Weighted clusters for a Kitaev–Γ-type model on the star lattice, K = (−1, −1), Γ = 0.5

Spins 1/2 with Pauli matrices σ = (X, Y, Z) sit on the infinite star lattice (3.12²). Its 2D cell has 18 sites (A1 to A18), and A16(1,−1) is A16 shifted by (1,−1) cells. Each cell's 27 bonds form two symmetry classes:
class 1, K₁ = −1: x-bonds A1–A10, A3–A4, A7–A12, A9–A13, A11–A17, A14–A16; y-bonds A1–A2, A3–A5, A6–A12, A8–A9, A11–A18, A14–A15; z-bonds A2–A10, A4–A5, A6–A7, A8–A13, A15–A16, A17–A18 (making triangles)
class 2, K₂ = −1: x-bonds A2–A6, A5–A8, A15–A18; y-bonds A4–A16(1,−1), A7–A13(0,1), A10–A17(1,0); z-bonds A1–A3, A9–A11, A12–A14 (making dimers)
H = Σ K σᵞᵢσᵞⱼ + Γ Σ (σᵅᵢσᵝⱼ + σᵝᵢσᵅⱼ) counts each bond once, with Γ = 0.5. Here γ is the bond's own axis, and α and β are the other two. Bound the ground-state energy per site, e.

Bounds are rounded outwards (lower ones down, upper ones up). Unless stated otherwise, gaps and percentages come from the printed numbers.

Let k₁, k₂ be the means of ⟨σᵞσᵞ⟩ over each class and g₁, g₂ those of ⟨σᵅσᵝ + σᵝσᵅ⟩ over each class. Then e = −k₁ − 0.5 k₂ + 0.5 g₁ + 0.25 g₂. A symmetry that permutes the bonds' axes permutes X, Y and Z with them, by a rotation that includes time reversal if the permutation is odd. One bond is diagonal in Bell states, with levels 1, 1, −2, 0. Term by term, e ≥ −(3/2) × 2 = −3.0000.

Any state bounds e from above. These repeat a unit along the given cell vectors, perhaps with commuting or disjoint gates on top, so that interval arithmetic can evaluate them on the infinite lattice.
optimized unit | repeated by | e ≤
18 unentangled spins | (1,0) (0,1) | −0.9082
18 spins with 27 commuting gates exp(−iθSᶻSᶻ), one a bond, in local axes | (1,0) (0,1) | −1.2935
one 12-site and one 6-site cluster | (1,0) (0,1) | −1.2556
one 12-site and one 6-site cluster joined by three 4-site and two 3-site gates | (1,0) (0,1) | −1.3478

For Anderson's cluster bound, spread one cell's total couplings, −18 for k₁, −9 for k₂, 9 for g₁ and 4.5 for g₂, over the matching terms in a cluster, to make an operator W. Averaged over its symmetry copies, ⟨W⟩ = 18e in the ground state, so e ≥ λ/18 for its lowest eigenvalue λ. The weights can be tuned, and other terms added with weights that cancel over equivalent places, since neither changes that average. These are five of 24 clusters tried with tuned weights, each the best trade-off of bound and simplicity in its size range, except II, picked as a weaker contrast:
I, A1 with two of its three neighbours and two further sites: A1, A2, A10, A6, A17(1,0)
II, a class-2 bond with its four neighbours: A2, A6, A1, A7, A10, A12
III, a class-2 bond with its four neighbours and one further site: A2, A6, A1, A10, A7, A12, A3
IV, A1 with its three neighbours and four further sites: A1, A3, A2, A10, A4, A5, A6, A17(1,0)
V, a class-2 bond with its four neighbours and four further sites: A2, A6, A1, A7, A10, A12, A3, A14, A13(0,1), A17(1,0)

The table has certified lower bounds on e, with the number of free weights in brackets. The gap is from a row's best bound to the best trial state's energy, relative to that energy's magnitude, 1.3478.
cluster | sites | bonds by class | equal weights | tuned weights | added pair terms | added four-site terms | gap | seconds
I | 5 | 3+2 | −1.5393 | −1.5171 (2) | −1.5006 (24) | −1.5006 (63) | 11% | 0.6
II | 6 | 6+1 | −1.7508 | −1.5529 (2) | −1.5005 (10) | none free | 11% | 0.2
III | 7 | 6+2 | −1.5857 | −1.4881 (12) | −1.4365 (140) | not run | 6.6% | 13
IV | 8 | 6+3 | −1.5760 | −1.4576 (8) | −1.4329 (80) | not run | 6.3% | 8
V | 10 | 6+5 | −1.4687 | −1.4327 (4) | −1.4174 (47) | not run | 5.2% | 8
On V, tuned weights close 30% of the gap from −1.4687 and added pair terms 13%.

Number the sites of V from 1 to 10. Each row's terms share its weight evenly.
for | terms | equal weight | mean in a ground state of that W | tuned weight
k₁ | 1–3, 1–5, 2–4, 2–6 | −12 | 0.508 | −13.3
k₁ | 3–5, 4–6 | −6 | 0.421 | −4.7
k₂ | 1–2 | −1.8 | 0.389 | −3.7
k₂ | 3–7, 4–9, 5–10, 6–8 | −7.2 | 0.627 | −5.3
g₁ | 1–3, 1–5, 2–4, 2–6 | 6 | −0.797 | 6.9
g₁ | 3–5, 4–6 | 3 | −0.577 | 2.1
g₂ | 1–2 | 0.9 | −0.949 | 3.2
g₂ | 3–7, 4–9, 5–10, 6–8 | 3.6 | −1.452 | 1.3
Equal weights let g₂ be −1.452 on 3–7 but −0.949 on the equivalent 1–2. Tuning gives these two terms the weights 0.33 and 3.2, and both means become −1.317 in a mixture of the tuned W's lowest states. With these rounded weights, interval Cholesky factorization proves W ≥ −25.7887, so e ≥ −1.4328. The table's −1.4327 comes from a separate certificate, with the weights tuned to seven decimals.

That optimum still tells apart operators that the lattice makes equivalent. Added terms equalize the sets (a), (b) and (c) in turn, each the best of up to four tried, using five of the 43 further free weights.
set | added terms | mean just before its turn | weight
(a) | X₁Y₉, X₁Z₈, X₂Y₁₀, X₂Z₇ | −0.086 | 0.9
(a) | Z₈Y₉, Z₇Y₁₀ | −0.323 | −0.9
(b) | Y₁X₃, Z₂X₄, Z₁X₅, Y₂X₆ | −0.192 | 1.2
(b) | Y₁Z₅, Y₂Z₄, Z₁Y₃, Z₂Y₆ | −0.203 | 0.3
(b) | X₃Z₅, X₄Y₆, Y₃X₅, Z₄X₆ | −0.266 | −1.5
(c) | X₁Y₄, X₁Z₆, X₂Y₅, X₂Z₃ | −0.084 | −1
(c) | X₁Y₁₀, X₁Z₇, X₂Y₉, X₂Z₈ | −0.089 | −0.4
(c) | Y₄Z₈, Y₅Z₇, Z₆Y₉, Z₃Y₁₀ | −0.040 | 1.4
The eight earlier weights are now −14, −4, −4.7, −4.3, 7, 2, 3, 1.5. With this rounding, W ≥ −25.6456, so e ≥ −1.4248, a gain of 0.008. With unrounded weights, the three steps bring 38%, 39% and 23% of the gain. The table's −1.4174 comes from a separate certificate, with all 47 free weights tuned to seven decimals.

The best lower bound is the table's entry for V with added pair terms, whose certificate isn't printed. So −1.4174 ≤ e ≤ −1.3478, which is 0.4396 to 0.5092 below the unentangled state's −0.9082.
uncertified mean | optimum of cluster V | best trial state | difference × coefficient in e
k₁ | 0.4693 | 0.4726 | −0.0033
k₂ | 0.5429 | 0.4549 | 0.0440
g₁ | −0.7073 | −0.7126 | −0.0027
g₂ | −1.2920 | −1.1663 | 0.0314
The last column adds up to 0.0694, which differs from cluster V's gap of 0.0696 owing to rounding.

Retuning cluster IV, without added terms, at other values of Γ gives these bounds, beside its uncertified means:
Γ | e ≥ | k₁ | k₂ | g₁ | g₂
−0.1 | −0.9352 | 0.48 | 0.64 | 0.90 | 0.97
0.1 | −0.9180 | 0.49 | 0.61 | −0.57 | −1.33
0.3 | −1.1813 | 0.48 | 0.58 | −0.69 | −1.35
0.7 | −1.7386 | 0.48 | 0.53 | −0.75 | −1.33
0.9 | −2.0219 | 0.48 | 0.52 | −0.76 | −1.32
1.3 | −2.5920 | 0.48 | 0.51 | −0.77 | −1.32
Used as a trial state at another Γ, the original ground state has energy e + (g₁ + 0.5 g₂)(Γ − 0.5), which can't be below that row's bound. Since e ≤ −1.3478, Γ = 1.3 gives g₁ + 0.5 g₂ ≥ (−2.5920 + 1.3478)/0.8 ≥ −1.556 and Γ = 0.1 gives g₁ + 0.5 g₂ ≤ (−0.9180 + 1.3478)/(−0.4) ≤ −1.074.